Proving the ground-state spin of a tetrahedron of two-orbital ions with 11 electrons as Hund's coupling varies

The cluster has eight orbitals and 11 electrons, with model parameters in eV:
- ions A, B, C and D: orbitals a and b at ε = 0, with b raised by 0.5; U = 2.5, J = 0.5
Each atom has Σ εᵢnᵢ + U Σ nᵢ↑nᵢ↓, plus Kanamori's (U − 5J/2)nᵢnⱼ − 2J Sᵢ·Sⱼ + J(c†ᵢ↑c†ᵢ↓cⱼ↓cⱼ↑ + h.c.) for each pair of its orbitals. The hopping −t Σσ (c†ᵢσ cⱼσ + h.c.) has t = 0.6 for A(a)–B(a), B(a)–C(a), C(a)–D(a), A(a)–D(a), A(a)–C(a) and B(a)–D(a); t = 0.3 for A(b)–B(b), B(b)–C(b), C(b)–D(b), A(b)–D(b), A(b)–C(b) and B(b)–D(b).

Let H(λ) be this Hamiltonian with J multiplied by λ. E(S) is the finite model's lowest energy with 11 electrons and total spin S. Which spin is lowest at each point of 0.2 ≤ λ ≤ 0.8?

Lower bounds are rounded down, intervals where the spin is proved are rounded inwards, and those that contain a crossing outwards. Percentages come from the printed intervals.

Values on a grid prove nothing in between, but each E is a minimum of functions linear in λ, and so is concave. It therefore lies above the chord through any two lower bounds, between their points, and below the straight line ⟨H(λ)⟩ of any one trial state, whose slope is that state's energy of the J terms per unit λ. The lower bounds below come from verified Cholesky factorizations (the numbers of multiplets are 1008 for S = 1/2 and 56 for S = 5/2; 1.8 s in all), and the lines from the lowest state at each point, rounded upwards.

λ | E(1/2) ≥ | line above E(1/2) | E(5/2) ≥ | line above E(5/2) | other spins ≥
0.2 | 24.0723 | 25.6086 − 7.6807λ | 24.2195 | 26.0633 − 9.2184λ | 24.1149
0.491 | 21.5299 | 25.8723 − 8.8439λ | 21.5297 | 26.0819 − 9.2711λ | 21.5364
0.5 | 21.4503 | 25.8735 − 8.8463λ | 21.4462 | 26.0828 − 9.273λ | 21.4539
0.8 | 18.7862 | 25.9129 − 8.9082λ | 18.6537 | 26.1322 − 9.348λ | 18.6987

The lines above E(5/2) from λ = 0.5 and 0.8 meet at λ ≈ 0.65867, at a height of 19.9750. The nearest rival chord, under the other spins, is at 19.9967 there and clears both ends too, so S = 5/2 on that whole interval. The points were chosen one at a time, each near the middle of a long stretch that was still open. Using every interval's chords and the lines from its two ends, they decide this much:

point added | proved | share of the range left open
0.2 and 0.8 | S = 1/2 on (0.2, 0.231); S = 5/2 on (0.661, 0.8) | 72%
0.5 | S = 1/2 on (0.2, 0.4895); S = 5/2 on (0.4925, 0.8) | 0.50%
0.491 | S = 1/2 on (0.2, 0.49038); S = 5/2 on (0.4908, 0.8) | 0.070%

The doublet and the sextet cross somewhere in 0.49038 ≤ λ ≤ 0.49080. At λ = 0.491 their lines' slopes are −8.8439 and −9.2711, so raising λ favours the sextet.